H₄³⁺ as an irregular cluster: a lower bound from the local energy of a combination of Slater functions

An electron moves around these fixed nuclei, with positions (x, y, z) in bohr:
  1: charge 1 at (−0.2, −0.6, −0.1)
  2: charge 1 at (1.6, −0.2, 0.1)
  3: charge 1 at (−0.1, 0.9, −0.1)
  4: charge 1 at (−1.3, −0.2, 0.1)
E is the ground-state energy. In atomic units, without the constant repulsion between the nuclei, H = −∇²/2 + V, where V is the sum over the nuclei of −(charge)/(distance from the nucleus). Write Δ for ∇².
A variational calculation with many Gaussians gives E ≈ −2.5884 (computed). The task is to prove a lower bound without a basis set.

Terms that are alike share a coefficient, and are written as sums:
  Σ is over all the nuclei
  Σ_B is over nucleus 2
  Σ_K is over the pair (1, 4), 1.2 apart
  Σ_L is over the pair (1, 3), 1.5 apart
  Σ_M is over the pair (3, 4), 1.6 apart
  Σ_N is over the pair (1, 2), 1.9 apart
  Σ_O is over the pair (2, 3), 2.0 apart
  Σ_T is over the triple (1, 3, 4)
  Σ_U is over the triple (1, 2, 3)
Inside a sum, a, b and d are the electron's distances from the first, second and third nucleus. So |∇a| = 1 and Δa = 2/a, and c = ∇a·∇b is the cosine of the angle between the directions to the two nuclei. Also r² = x² + y² + z².

For a positive function P, which may have cusps but no kink across a surface, the local energy of φ = P is
  W = Hφ/φ = V − ΔP/(2P).
For any state ψ, integration by parts gives ⟨ψ|H − W|ψ⟩ = ∫|∇ψ − ψ∇φ/φ|²/2 ≥ 0, so E ≥ inf W (Barta's inequality). If P is a linear combination of fixed functions, W ≥ a given bound is one linear constraint on the coefficients for each point, so the best bound comes from linear programs, and needs no integrals. Only a few constraints are active. Adding a multiple of f to P changes W at the rate ((V − W)f − Δf/2)/P. The sum of these rates, weighted by the active constraints' Lagrange multipliers, is the rate at which the best bound starts to change, so it gives the coefficient's sign. The exception is an f that outgrows P far away, as a negative coefficient would then make P negative. Limits are for ε → 0⁺. Where W diverges, the constraint is that its leading coefficient is not negative, and the rates are those of that coefficient. The rates use the printed coefficients. Multipliers and optimized values are only computed. The multipliers add up to 1, apart from those where W diverges, and negligible ones are left out. “Proved” means that P > 0 and W ≥ the bound were verified for all configurations by interval arithmetic on boxes, with 1/r as a coordinate far away, and with each pole bounded through its coefficient. Proved bounds are rounded down, and the gaps and their percentages come from the bounds and E as printed.

Far away, W tends to −k²/2 if P falls off as exp(−kr), so the bound can only approach E if k ≤ √(−2E) ≈ 2.28. Start with equal orbitals on all the nuclei, P = Σ(exp(−2.1a)). At a nucleus, W has a pole with coefficient 2.1/P minus the charge. For one nucleus of each kind:
  nucleus 1: P ≈ 1.146, coefficient 0.832
  nucleus 2: P ≈ 1.037, coefficient 1.025
  nucleus 3: P ≈ 1.088, coefficient 0.930
  nucleus 4: P ≈ 1.117, coefficient 0.880
No pole is negative, and E ≥ −3.77 is proved, which leaves a gap of 1.2 to the computed E. W is lowest at (−0.5, 0.1, 0), 0.77 from nucleus 1, which is constraint (1).

Each new term comes from a scan of simple ones, with exponents and constants sized from the variational calculation. Every candidate in turn is added, with all the coefficients roughly optimized, and is set aside if that fails or makes them very large. One of the rest is picked by how close its bound comes to the computed E, with a penalty for a long formula. The other candidates shown are sampled afterwards, favouring those that gain, but leaving out any that beat it or nearly tie. Pairs of the candidates shown are tried too, though some may be skipped. A pair is kept only if it looks clearly better than those tried that include the term picked and have no tiny coefficient. The search also tries dropping a term that it added earlier. These tries are reported only when they are adopted.

Round 1. About 200 candidates are tried for a term βf, including these:
  f = exp(−3√(3 + r²)), Δf = (9r²/(3 + r²) + 3r²/((3 + r²)√(3 + r²)) − 9/√(3 + r²)) exp(−3√(3 + r²)).
  f = Σ_M((a − b) exp(−2.1a)), Δf = Σ_M((2/a − 4.2(a − b)/a − 2/b + 4.2(c − 1) + 4.41(a − b)) exp(−2.1a)).
  f = Σ_L((a + b) exp(−1.05a − 1.05b)), Δf = Σ_L((2/a − 2.1(a + b)/a + 2/b − 2.1(a + b)/b − 4.2(1 + c) + 2.205(1 + c)(a + b)) exp(−1.05a − 1.05b)). It outgrows P far away, so β ≥ 0.
  f = Σ_K(exp(−1.5a − 1.5b)), Δf = Σ_K((−3/a − 3/b + 4.5 + 4.5c) exp(−1.5a − 1.5b)).
  f = x² exp(−3√(1 + r²)), Δf = (2 + 9r²x²/(1 + r²) + 3r²x²/((1 + r²)√(1 + r²)) − 21x²/√(1 + r²)) exp(−3√(1 + r²)).
  f = Σ_O((a − b)² exp(−1.05a − 1.05b)), Δf = Σ_O((4(a − b)/a − 2.1(a − b)²/a − 4(a − b)/b − 2.1(a − b)²/b + 4(1 − c) + 2.205(1 + c)(a − b)²) exp(−1.05a − 1.05b)).
  f = Σ_M(ab exp(−1.5a − 1.5b)), Δf = Σ_M((2a/b + 2b/a − 6a − 6b + 2c + 4.5ab − 3ac − 3bc + 4.5abc) exp(−1.5a − 1.5b)).
With all the coefficients optimized again:
  f | rate at (1) | best β | bound
  exp(−3√(3 + r²)) | 0.015 | 140 | −3.28
  Σ_M((a − b) exp(−2.1a)) | 1.1 | 0.36 | −3.57
  Σ_L((a + b) exp(−1.05a − 1.05b)) | 0.47 | 2.4 | −3.35
  Σ_K(exp(−1.5a − 1.5b)) | 0.21 | 0.73 | −3.71
  x² exp(−3√(1 + r²)) | 0.063 | 0.54 | −3.75
  Σ_O((a − b)² exp(−1.05a − 1.05b)) | 0.0068 | no gain (meaning under about 1% of what is left to gain)
  Σ_M(ab exp(−1.5a − 1.5b)) | 0.19 | 5.9 | −3.42
Keep exp(−3√(3 + r²)), so that P = Σ(exp(−2.1a)) + β exp(−3√(3 + r²)).
With β = 100, E ≥ −3.29 is proved, which leaves a gap of 0.70.
At the optimum, the active constraint is:
  (1) (−0.8, −0.4, 0), 0.55 from nucleus 4: multiplier 1

Round 2. About 200 candidates are tried for a term γf, including these:
  f = Σ_L((a − b) exp(−2.1a)), Δf = Σ_L((2/a − 4.2(a − b)/a − 2/b + 4.2(c − 1) + 4.41(a − b)) exp(−2.1a)).
  f = Σ_K(exp(−1.05a − 1.05b)), Δf = Σ_K((−2.1/a − 2.1/b + 2.205(1 + c)) exp(−1.05a − 1.05b)).
  f = Σ_T(exp(−0.7a − 0.7b − 0.7d)).
  f = Σ_K((a − b) exp(−2.1a)), Δf = Σ_K((2/a − 4.2(a − b)/a − 2/b + 4.2(c − 1) + 4.41(a − b)) exp(−2.1a)).
  f = Σ_O(exp(−1.5a − 1.5b)), Δf = Σ_O((−3/a − 3/b + 4.5 + 4.5c) exp(−1.5a − 1.5b)).
  f = Σ_K(exp(−2.1a)/(1 + b)), Δf = Σ_K((−4.2/(a(1 + b)) + 4.41/(1 + b) − 2/(b(1 + b)²) + 4.2c/(1 + b)² + 2/(1 + b)³) exp(−2.1a)).
  f = Σ_L(exp(−1.05a − 2.1b)), Δf = Σ_L((−2.1/a − 4.2/b + 1.1025(5 + 4c)) exp(−1.05a − 2.1b)).
With all the coefficients optimized again:
  f | rate at (1) | best γ | bound
  Σ_L((a − b) exp(−2.1a)) | 0.27 | 0.20 | −3.24
  Σ_K(exp(−1.05a − 1.05b)) | 0.74 | 2.4 | −3.08
  Σ_T(exp(−0.7a − 0.7b − 0.7d)) | 0.23 | 1.9 | −2.98
  Σ_K((a − b) exp(−2.1a)) | 1.3 | 0.25 | −3.11
  Σ_O(exp(−1.5a − 1.5b)) | −0.0097 | −2.0 | −3.26
  Σ_K(exp(−2.1a)/(1 + b)) | 0.37 | 0.65 | −3.16
  Σ_L(exp(−1.05a − 2.1b)) | −0.032 | −1.1 | −3.25
Keep Σ_T(exp(−0.7a − 0.7b − 0.7d)), so that P = Σ(exp(−2.1a)) + β exp(−3√(3 + r²)) + γ Σ_T(exp(−0.7a − 0.7b − 0.7d)).
With γ = 2 and β = 70, E ≥ −2.99 is proved, which leaves a gap of 0.40.
At the optimum, the active constraints are:
  (1) (1.2, 0.9, −0.2), 1.2 from nucleus 2: multiplier 0.61
  (2) (0.6, −0.1, 2.4), 2.5 from nucleus 2: multiplier 0.39

Round 3. About 190 candidates are tried for a term δf, including these:
  f = Σ_O(exp(−1.5a − 1.5b)).
  f = Σ_O(exp(−3a − 3b)), Δf = Σ_O((−6/a − 6/b + 18 + 18c) exp(−3a − 3b)).
  f = Σ_B(a exp(−2.1a)), Δf = Σ_B((2/a − 8.4 + 4.41a) exp(−2.1a)). It outgrows P far away, so δ ≥ 0.
  f = Σ_B(a² exp(−2.1a)), Δf = Σ_B((6 − 12.6a + 4.41a²) exp(−2.1a)). It outgrows P far away, so δ ≥ 0.
  f = Σ_N((a + b) exp(−1.05a − 1.05b)), Δf = Σ_N((2/a − 2.1(a + b)/a + 2/b − 2.1(a + b)/b − 4.2(1 + c) + 2.205(1 + c)(a + b)) exp(−1.05a − 1.05b)). It outgrows P far away, so δ ≥ 0.
With all the coefficients optimized again:
  f | rates at (1), (2) | weighted sum | best δ | bound
  Σ_O(exp(−1.5a − 1.5b)) | 0.12, −0.016 | 0.067 | no gain
  Σ_O(exp(−3a − 3b)) | −0.0018, −0.000054 | −0.0011 | no gain
  Σ_B(a exp(−2.1a)) | 0.41, 0.39 | 0.40 | 0.83 | −2.89
  Σ_B(a² exp(−2.1a)) | 0.66, 1.6 | 1.0 | 0.13 | −2.93
  Σ_N((a + b) exp(−1.05a − 1.05b)) | 0.35, 0.80 | 0.53 | 1.2 | −2.87
Keep Σ_N((a + b) exp(−1.05a − 1.05b)), so that P = Σ(exp(−2.1a)) + β exp(−3√(3 + r²)) + γ Σ_T(exp(−0.7a − 0.7b − 0.7d)) + δ Σ_N((a + b) exp(−1.05a − 1.05b)).
With δ = 1.2, γ = 8 and β = 80, E ≥ −2.88 is proved, which leaves a gap of 0.29.
At the optimum, the active constraints are:
  (1) (−1.1, −1, 0.1), 0.82 from nucleus 4: multiplier 0.66
  (2) (0.7, 1, −0.1), 0.81 from nucleus 3: multiplier 0.33
  (3) (0, −0.6, −0.1), 0.20 from nucleus 1: multiplier 0.01

Round 4. So far k = 2.1. Try other values in P = Σ(exp(−ka)) + β exp(−3√(3 + r²)) + γ Σ_T(exp(−ka/3 − kb/3 − kd/3)) + δ Σ_N((a + b) exp(−0.5ka − 0.5kb)), with k/3 rounded up to two digits, optimizing the coefficients for each:
  k = 1.6: −3.049
  k = 1.8: −2.894
  k = 1.9: −2.861
  k = 2.1: −2.866
  k = 2.2: −2.954
Keep k = 1.9, so that P = Σ(exp(−1.9a)) + β exp(−3√(3 + r²)) + γ Σ_T(exp(−0.64a − 0.64b − 0.64d)) + δ Σ_N((a + b) exp(−0.95a − 0.95b)).
With δ = 0.6, γ = 3.7 and β = 60, E ≥ −2.87 is proved, which leaves a gap of 0.28.
At the optimum, the active constraints are:
  (1) (0.9, −0.2, 0), 0.71 from nucleus 2: multiplier 0.44
  (2) (−0.8, −0.6, 0), 0.61 from nucleus 1: multiplier 0.43
  (3) (0, −0.5, −0.1), 0.22 from nucleus 1: multiplier 0.13

Round 5. About 190 candidates are tried for a term ηf, including these:
  f = Σ_U(abd exp(−0.64a − 0.64b − 0.64d)).
  f = Σ_K((a − b) exp(−1.9a)), Δf = Σ_K((2/a − 3.8(a − b)/a − 2/b + 3.8(c − 1) + 3.61(a − b)) exp(−1.9a)).
  f = Σ_O(exp(−0.95a − 1.9b)), Δf = Σ_O((−1.9/a − 3.8/b + 0.9025(5 + 4c)) exp(−0.95a − 1.9b)).
  f = Σ_O(exp(−0.38a − 1.52b)), Δf = Σ_O((−0.76/a − 3.04/b + 0.1444(17 + 8c)) exp(−0.38a − 1.52b)).
  f = Σ_K((b − a) exp(−1.9b)), Δf = Σ_K((−2/a + 2/b − 3.8(b − a)/b + 3.8(c − 1) + 3.61(b − a)) exp(−1.9b)).
  f = Σ_N(exp(−0.95a − 0.95b)/(a + b)), Δf = Σ_N((−1.9/(a(a + b)) − 1.9/(b(a + b)) + 1.805(1 + c)/(a + b) − 2/(a(a + b)²) − 2/(b(a + b)²) + 3.8(1 + c)/(a + b)² + 4(1 + c)/(a + b)³) exp(−0.95a − 0.95b)).
  f = exp(−1.9√(1 + r²)), Δf = (3.61r²/(1 + r²) + 1.9r²/((1 + r²)√(1 + r²)) − 5.7/√(1 + r²)) exp(−1.9√(1 + r²)).
With all the coefficients optimized again:
  f | rates at (1), (2), (3) | weighted sum | best η | bound
  Σ_U(abd exp(−0.64a − 0.64b − 0.64d)) | −0.058, −0.13, −0.61 | −0.16 | no gain
  Σ_K((a − b) exp(−1.9a)) | 0.0521, 0.700, −2.35 | 0.018 | no gain
  Σ_O(exp(−0.95a − 1.9b)) | 0.033, −0.0088, −0.033 | 0.0064 | no gain
  Σ_O(exp(−0.38a − 1.52b)) | 0.016, −0.039, −0.13 | −0.027 | −0.31 | −2.854
  Σ_K((b − a) exp(−1.9b)) | −0.016, 0.69, −0.017 | 0.29 | 0.22 | −2.797
  Σ_N(exp(−0.95a − 0.95b)/(a + b)) | 0.25, −0.026, 0.18 | 0.12 | 0.65 | −2.820
  exp(−1.9√(1 + r²)) | 0.033, −0.026, −0.11 | −0.011 | −4.5 | −2.822
Keep Σ_K((b − a) exp(−1.9b)), so that P = Σ(exp(−1.9a)) + β exp(−3√(3 + r²)) + γ Σ_T(exp(−0.64a − 0.64b − 0.64d)) + δ Σ_N((a + b) exp(−0.95a − 0.95b)) + η Σ_K((b − a) exp(−1.9b)).
With η = 0.22, δ = 0.5, γ = 2 and β = 75, E ≥ −2.8 is proved, which leaves a gap of 0.21.
At the optimum, the active constraints are:
  (1) (0.9, −0.2, 0), 0.71 from nucleus 2: multiplier 0.52
  (2) (−0.7, −0.5, 0), 0.52 from nucleus 1: multiplier 0.23
  (3) (−1.21, 0.14, 0.13), 0.35 from nucleus 4: multiplier 0.16
  (4) (−0.06, −0.38, −0.06), 0.26 from nucleus 1: multiplier 0.09

Round 6. About 190 candidates are tried for a term ζf, including these:
  f = x² exp(−1.9√(1 + r²))/(1 + r²), Δf = (2/(1 + r²) − 13.3x²/((1 + r²)√(1 + r²)) − 14x²/(1 + r²)² + 3.61r²x²/(1 + r²)² + 9.5r²x²/((1 + r²)²√(1 + r²)) + 8r²x²/(1 + r²)³) exp(−1.9√(1 + r²)).
  f = Σ_L(exp(−1.52a − 0.38b)), Δf = Σ_L((−3.04/a − 0.76/b + 0.1444(17 + 8c)) exp(−1.52a − 0.38b)).
  f = Σ_N((b − a) exp(−1.9b)), Δf = Σ_N((−2/a + 2/b − 3.8(b − a)/b + 3.8(c − 1) + 3.61(b − a)) exp(−1.9b)).
  f = Σ_K(exp(−3a − 3b)), Δf = Σ_K((−6/a − 6/b + 18 + 18c) exp(−3a − 3b)).
  f = Σ_K(exp(−1.5a − 1.5b)).
  f = Σ_M(exp(−1.9a − 0.95b)), Δf = Σ_M((−3.8/a − 1.9/b + 0.9025(5 + 4c)) exp(−1.9a − 0.95b)).
With all the coefficients optimized again:
  f | rates at (1), (2), (3), (4) | weighted sum | best ζ | bound
  x² exp(−1.9√(1 + r²))/(1 + r²) | 0.13, 0.034, 0.016, −0.065 | 0.072 | 0.64 | −2.766
  Σ_L(exp(−1.52a − 0.38b)) | −0.0522, 0.0242, −0.154, 0.519 | 0.00049 | no gain
  Σ_N((b − a) exp(−1.9b)) | 0.87, −0.028, −0.018, 0.021 | 0.44 | 0.27 | −2.737
  Σ_K(exp(−3a − 3b)) | −0.00062, 0.16, −0.025, −0.011 | 0.031 | no gain
  Σ_K(exp(−1.5a − 1.5b)) | −0.021, 0.40, 0.036, 0.036 | 0.090 | 0.15 | −2.793
  Σ_M(exp(−1.9a − 0.95b)) | −0.019, −0.029, 0.063, −0.054 | −0.011 | no gain
Keep Σ_N((b − a) exp(−1.9b)), so that P = Σ(exp(−1.9a)) + β exp(−3√(3 + r²)) + γ Σ_T(exp(−0.64a − 0.64b − 0.64d)) + δ Σ_N((a + b) exp(−0.95a − 0.95b)) + η Σ_K((b − a) exp(−1.9b)) + ζ Σ_N((b − a) exp(−1.9b)).
With ζ = 0.27, η = 0.23, δ = 0.2, γ = 2.4 and β = 60, E ≥ −2.742 is proved, which leaves a gap of 0.15.

In all, P = Σ(exp(−1.9a)) + 60 exp(−3√(3 + r²)) + 2.4 Σ_T(exp(−0.64a − 0.64b − 0.64d)) + 0.2 Σ_N((a + b) exp(−0.95a − 0.95b)) + 0.23 Σ_K((b − a) exp(−1.9b)) + 0.27 Σ_N((b − a) exp(−1.9b))
gives E ≥ −2.742. The gap is 5.9% of the binding energy, −E.